The monomer–dimer gas on a two-dimensional net with coordination 2, 3, 4 and 5

The infinite net has sites A, B, C and D in each cell (r₁,r₂). The bonds are A–B, A–D, A–D(0,−1), B–C(−1,0), C–C(0,1), C–D, D–D(0,1) and their translates, where a bare letter means cell 0. Dimers cover bonds, no two sharing a site, with activity z = 1. Bound the pressure p = lim (ln Z)/N per site.

Bounds are rounded outwards (lower ones down, upper ones up). Gaps and percentages come from the printed numbers.

By Heilmann–Lieb the matching polynomial's roots are real, with squares x ≤ 4(5 − 1) = 16. So p is the mean of g(x) = ½ ln(1 + x), whose derivatives alternate in sign. By Godsil, ⟨xᵏ⟩ counts closed walks of length 2k on the tree of self-avoiding paths.

From A, the paths of 1, 2, … steps number 3, 9, 27, 70, 164, and the closed walks of 2, 4, … steps 3, 3² + 1 + 2×4 = 18, 3³ + 2×3×9 + 1² + 2×4² + 27 = 141, then 1247 and 11730.
From B, the paths of 1, 2, … steps number 2, 5, 18, 52, 128, and the closed walks of 2, 4, … steps 2, 2² + 2 + 3 = 9, 2³ + 2×2×5 + 2² + 3² + 18 = 59, then 470 and 4153.
From C, the paths of 1, 2, … steps number 4, 11, 30, 76, 188, and the closed walks of 2, 4, … steps 4, 4² + 1 + 2×3 + 4 = 27, 4³ + 2×4×11 + 1² + 2×3² + 4² + 30 = 217, then 1912 and 17803.
From D, the paths of 1, 2, … steps number 5, 15, 35, 82, 200, and the closed walks of 2, 4, … steps 5, 5² + 2×2 + 3 + 2×4 = 40, 5³ + 2×5×15 + 2×2² + 3² + 2×4² + 35 = 359, then 3401 and 33248.
With one ring of 3 bonds per cell, the mean first departs from that on the tree of all non-reversing paths at k = 3: 391/2 − 6×1/4 = 194.

For k = 0, 1, …, the moments mₖ = ⟨xᵏ⟩ begin 1, 7/2, 47/2, 194, 3515/2, 33467/2, 164185, 1643222. The means of (16 − x)xᵏ begin 25/2, 65/2, 182, 2693/2, 22773/2, 103551.

A Gauss, Radau or Lobatto rule replaces the spectrum by a few weighted nodes with the same moments up to order K, fixing none, one or both ends of x's range as nodes. The others are the roots of a polynomial that is orthogonal under the weight which vanishes at those ends. The rule integrates a Hermite interpolant of g, whose remainder has one sign, so rules with a node at 0 give lower bounds and the others upper bounds.
K = 1: Lobatto gives (25/32) g(0) + (7/32) g(16), so p ≥ 0.309.
   Gauss gives g(7/2), so p ≤ 0.753.
K = 2: Radau gives (45/94) g(0) + (49/94) g(47/7), so p ≥ 0.532.
   Radau gives (125/134) g(13/5) + (9/134) g(16) ≈ 0.5975 + 0.0951, so p ≤ 0.693.
K = 3: Lobatto gives (375/896) g(0) + (125/224) g(28/5) + (3/128) g(16) ≈ 0 + 0.5265 + 0.0332, so p ≥ 0.559.
   Gauss, from the roots of 15x² − 149x + 169, gives 0.7003 g(1.306) + 0.2997 g(8.627) ≈ 0.293 + 0.339, so p ≤ 0.632.
K = 4: Radau, from the roots of 169x² − 2123x + 4887, gives (476/1629) g(0) + 0.4996 g(3.035) + 0.2082 g(9.527) ≈ 0 + 0.348 + 0.245, so p ≥ 0.593.
   Radau, from the roots of 1625x² − 14555x + 14183, gives 0.65412 g(1.1127) + 0.33864 g(7.8443) + 0.0072376 g(16) ≈ 0.245 + 0.369 + 0.010, so p ≤ 0.624.
K = 5: Lobatto, from the roots of 42549x² − 499993x + 1037123, gives 0.2687 g(0) + 0.4931 g(2.690) + 0.2361 g(9.061) + 0.002141 g(16) ≈ 0 + 0.3219 + 0.2725 + 0.0030, so p ≥ 0.597.
   Gauss, from the roots of 1428x³ − 21921x² + 80851x − 44867, gives 0.50556 g(0.6720) + 0.33508 g(4.672) + 0.15936 g(10.01) ≈ 0.130 + 0.291 + 0.191, so p ≤ 0.612.
K = 6: Radau, from the roots of 134601x³ − 2432841x² + 12226195x − 14830196, gives 0.20888 g(0) + 0.42768 g(1.7834) + 0.23391 g(6.0076) + 0.12953 g(10.283) ≈ 0 + 0.2189 + 0.2277 + 0.1569, so p ≥ 0.6035.
   Radau, from the roots of 4458183x³ − 64911831x² + 220841581x − 109307324, gives 0.47497 g(0.5946) + 0.34497 g(4.239) + 0.17945 g(9.726) + 0.00061129 g(16) ≈ 0.1108 + 0.2857 + 0.2129 + 0.0009, so p ≤ 0.6103.

Gaps are relative to the last row's midpoint, p ≈ 0.606, and some odd K are skipped.
K | p ≥ | p ≤ | gap/p
6 | 0.6035 | 0.6103 | 1.1%
7 | 0.6043 | 0.6076 | 0.54%
8 | 0.6056 | 0.6073 | 0.28%
10 | 0.60608 | 0.60649 | 0.068%
12 | 0.60620 | 0.60631 | 0.018%
14 | 0.606236 | 0.606264 | 0.0046%
15 | 0.606239 | 0.606254 | 0.0025%
These rules and 15 exact moments took 0.5 s. The Mayer series begins 7/4 − 47/8 + 97/3 − 3515/16 ≈ −191.5, with growing terms. Over a range of z, K = 8 gives:
z | p ≥ | p ≤
1/4 | 0.268577 | 0.268590
1/2 | 0.41653 | 0.41673
1 | 0.6056 | 0.6073
2 | 0.8301 | 0.8377
4 | 1.081 | 1.104
10 | 1.438 | 1.500

The covered share of the sites is ρ = ⟨zx/(1 + zx)⟩. Its derivatives in x alternate too, and the rules without the top node are Padé approximants. These are the first few.
ρ ≤ 7z/(2 + 7z) ≤ 0.7778
ρ ≥ 49z/(14 + 94z) ≥ 0.4537
ρ ≤ (105z + 338z²)/(30 + 298z + 338z²) ≤ 0.6652
ρ ≥ (1183z + 6918z²)/(338 + 4246z + 9774z²) ≥ 0.5642
ρ ≤ (9996z + 86331z² + 89734z³)/(2856 + 43842z + 161702z² + 89734z³) ≤ 0.6241
K = 15 gives 0.60393 ≤ ρ ≤ 0.60407. The Bethe approximation, which ignores rings, gives p ≈ 0.6073, and that lies 0.17% of p above the upper bound.